Bounds from closed walks for the Hubbard model on a chain with four-rings and four sites per cell at n = 1

Spin-½ electrons move on an infinite one-dimensional lattice with sites A, B, C and D in each cell. Each cell's bonds, with the far end's cell offset in brackets, are of five types:
  α: A–C
  β: B–C
  γ: C–D
  δ: A–A(1)
  ζ: A–D(1), D–A(1)
Coordination numbers are 5 for A, 1 for B, and 3 for C and D.

  H = −Σ_bonds t T_ij + Σ_sites U d_i,

with T_ij = Σ_σ (c†_iσ c_jσ + h.c.), n_i = n_i↑ + n_i↓ and d_i = n_i↑ n_i↓. Here t = 1 and U = 5. There is n = 1 electron per site, and e is the ground-state energy per site. What do closed walks prove about e and ⟨d⟩?

Bounds are rounded outwards (lower ones down, upper ones up). Gaps come from the printed bounds, as does the percentage after “at least”, which is rounded down.

The Langer–Mattis bound. The lattice is bipartite, so averaging over particle–hole conjugation makes every ⟨n_iσ⟩ = ½. Then b_iσ = (2n_i,−σ − 1)c_iσ has {b, b†} = 1 and ⟨{c, b†}⟩ = 0, so c and b obey Pauli's principle as two orbitals would. Since d = (c†b + b†c)/4 + n_σ/2, H is quadratic in them apart from U/4 per site, and a level ε of the hopping matrix gives the block [[ε, 0.625], [0.625, 0]] for each spin. Filling the negative levels gives
  e ≥ 1.25 − avg √(ε² + 1.5625),
where avg is the mean over that matrix's spectrum. The Fermi sea in a staggered magnetic field ±Δ has ⟨d_i⟩ = ¼ − m_i², m_i being its staggered shift of ⟨n_i↑⟩. With |U|m² ≥ 2Δm − Δ²/|U|,
  e ≤ 1.25 + Δ²/5 − avg √(ε² + Δ²).

At wave number k the levels solve ε⁴ + (2 cos k)ε³ − (5 + 2 cos 2k)ε² + 2 + 2 cos 2k = 0. Let w count the walks of j steps to each site. Then Σw², averaged over the start, is M_2j = avg ε^2j.
  From A, by j:
    1: 1 on A(−1), D(−1), C, A(1), D(1). Σw² = 5.
    2: 5 on A; 3 on D; 2 on A(−2), C(−1), C(1), A(2); 1 on D(−2), B, D(2). Σw² = 53.
    3: 13 on A(−1), A(1); 9 on D(−1), C, D(1); 3 on A(−3), C(−2), C(2), A(3); 2 on D(−3), B(−1), B(1), D(3). Σw² = 633.
    4: 53 on A; 35 on D; 30 on A(−2), A(2); 24 on C(−1), C(1); 19 on D(−2), D(2); 9 on B; 5 on A(−4), C(−3), C(3), A(4); 3 on D(−4), B(−2), B(2), D(4). Σw² = 7925.
  From B, by j:
    1: 1 on C. Σw² = 1.
    2: 1 on A, B, D. Σw² = 3.
    3: 3 on C; 2 on A(−1), A(1); 1 on D(−1), D(1). Σw² = 19.
    4: 9 on A; 7 on D; 3 on A(−2), C(−1), B, C(1), A(2); 2 on D(−2), D(2). Σw² = 183.
    5: 24 on A(−1), A(1); 19 on C; 15 on D(−1), D(1); 5 on A(−3), C(−2), C(2), A(3); 3 on D(−3), B(−1), B(1), D(3). Σw² = 2099.
    6: 97 on A; 67 on D; 52 on A(−2), A(2); 42 on C(−1), C(1); 34 on D(−2), D(2); 19 on B; 8 on A(−4), C(−3), C(3), A(4); 5 on D(−4), B(−2), B(2), D(4). Σw² = 25863.
  From C, by j:
    1: 1 on A, B, D. Σw² = 3.
    2: 3 on C; 2 on A(−1), A(1); 1 on D(−1), D(1). Σw² = 19.
    3: 9 on A; 7 on D; 3 on A(−2), C(−1), B, C(1), A(2); 2 on D(−2), D(2). Σw² = 183.
    4: 24 on A(−1), A(1); 19 on C; 15 on D(−1), D(1); 5 on A(−3), C(−2), C(2), A(3); 3 on D(−3), B(−1), B(1), D(3). Σw² = 2099.
    5: 97 on A; 67 on D; 52 on A(−2), A(2); 42 on C(−1), C(1); 34 on D(−2), D(2); 19 on B; 8 on A(−4), C(−3), C(3), A(4); 5 on D(−4), B(−2), B(2), D(4). Σw² = 25863.
  From D, by j:
    1: 1 on A(−1), C, A(1). Σw² = 3.
    2: 3 on A, D; 1 on A(−2), D(−2), C(−1), B, C(1), A(2), D(2). Σw² = 25.
    3: 9 on A(−1), A(1); 7 on C; 5 on D(−1), D(1); 2 on A(−3), C(−2), C(2), A(3); 1 on D(−3), B(−1), B(1), D(3). Σw² = 281.
    4: 35 on A; 25 on D; 19 on A(−2), A(2); 15 on C(−1), C(1); 13 on D(−2), D(2); 7 on B; 3 on A(−4), C(−3), C(3), A(4); 2 on D(−4), B(−2), B(2), D(4). Σw² = 3461.
Carried on to j = 6, this gives M_2 = (5 + 1 + 3 + 3)/4 = 3, M_4 = (53 + 3 + 19 + 25)/4 = 25, M_6 = (633 + 19 + 183 + 281)/4 = 279, M_8 = (7925 + 183 + 2099 + 3461)/4 = 3417, M_10 = 43543 and M_12 = 567277.

In x = ε², the square root has negative even derivatives and positive odd ones. So Gauss's quadrature overestimates its mean, and Radau's, with an extra node at x = 0, underestimates it.
  One Gauss node, at M_2: e ≥ 1.25 − √(3 + 1.5625) ≥ −0.8861.
  One Radau node, at M_4/M_2 = 25/3 with weight M_2²/M_4 = 0.36, and Δ = 2.1: 1.25 + 0.882 − (0.64) × 2.1 − (0.36)√(25/3 + 4.41) gives e ≤ −0.4971.
More nodes are zeros of the orthogonal polynomials P_(j+1) = εP_j − a_j P_(j−1), with a_j = 3, 16/3, 53/12, 573/212, 38240/10123, ≈3.8501. Numbers marked ≈ are rounded from exact fractions, which the later steps use. An equation with ≈ has rounded coefficients, and the nodes solve the exact one. Each sum is of weight × square root, and its bound is certified from unrounded values.
  Gauss, to M_6: 4x² − 51x + 53 = 0 at 1.14139 and 11.60861; 0.82244 × 1.64435 + 0.17756 × 3.62920 ≈ 1.99678, so e ≥ −0.7468.
  Radau, to M_8, Δ = 2.1: 53x² − 819x + 1896 = 0 at 2.835208 and 12.617622; 0.402954 × 2.100000 + 0.463414 × 2.691692 + 0.133632 × 4.126454 ≈ 2.644997, so e ≤ −0.5129.
  Gauss, to M_10: 191x³ − 3673x² + 16032x − 9560 = 0 at 0.70644, 5.39765 and 13.12627; 0.69132 × 1.50630 + 0.19928 × 2.63821 + 0.10940 × 3.83259 ≈ 1.98636, so e ≥ −0.7364.
  Radau, to M_12, Δ = 2.1: x³ − 23.08x² + 143.43x − 187.78 ≈ 0 at 1.77948, 7.83878 and 13.46218; 0.29555 × 2.10000 + 0.50058 × 2.48787 + 0.11297 × 3.49983 + 0.09090 × 4.22755 ≈ 2.64569, so e ≤ −0.5136.
Walks of 16 steps give −0.7346 ≤ e ≤ −0.5137, and of 24 steps give −0.7343 ≤ e ≤ −0.5137, and of 32 steps give −0.7342 ≤ e ≤ −0.5137, in <0.1 s. By Radau's rule the lower formula is at most −0.7341.

Anderson's bound instead spreads one cell of H − μN over equivalent terms of an operator h on the sites A0 A1 B1 C1 D1 A2, numbered from 1, and takes its lowest level over all particle numbers. Sites are named by position, so B1 is site B of cell 1. The best weights, at μ = 2.5, round to
  h = −T_24 − T_34 − T_45 − (T_12 + T_26)/2 − 2(T_15 + T_56)/2 + 3.22(d_1 + d_6)/2 + 1.78 d_2 + 5 d_3 + 5 d_4 + 5 d_5 − 1.61(n_1 + n_6)/2 − 0.89 n_2 − 2.5 n_3 − 2.5 n_4 − 2.5 n_5.
With 0, 1, 2, … electrons the lowest levels are about 0.00, −4.32, −7.90, −10.24, −11.78, −12.47, −13.049, −12.47, −11.78, −10.24, −7.90, −4.32, 0.00. The proved minimum gives e ≥ [−13.0491 + 2.5 × 4]/4 ≥ −0.7623.
Below, U varies, and the best bounds' gap is relative to |upper bound|.
U | Langer–Mattis | cluster | upper bound | gap
1.25 | −1.1466 | −1.2404 | −1.0801 | 6.2%
2.5 | −0.9683 | −1.0405 | −0.8122 | 19%
5 | −0.7342 | −0.7623 | −0.5137 | 43%
10 | −0.4850 | −0.4749 | −0.2857 | 66%
20 | −0.2794 | −0.2596 | −0.1479 | 76%
The cluster is better at U = 10 and 20. At large U the two formulas tend to −6/|U| and −3/|U|.

At U = 5, a matrix-product state of bond dimension 100 improves the upper bound to −0.5933, so at least 36% of the gap between the two 32-step bounds lies on the upper side. Thus −0.7342 ≤ e ≤ −0.5933. The lower bound comes from walks of 32 steps, by a separate certificate that is not shown. Since e is concave in U with slope ⟨d⟩, the chord to U = 10 gives ⟨d⟩ ≥ (−0.4749 + 0.5933)/5 ≥ 0.023, and that to U = 1.25 gives ⟨d⟩ ≤ (−0.5933 + 1.1466)/3.75 ≤ 0.148. Uncertified, the lower formula's slope is 0.073, and the best trial state has 0.083.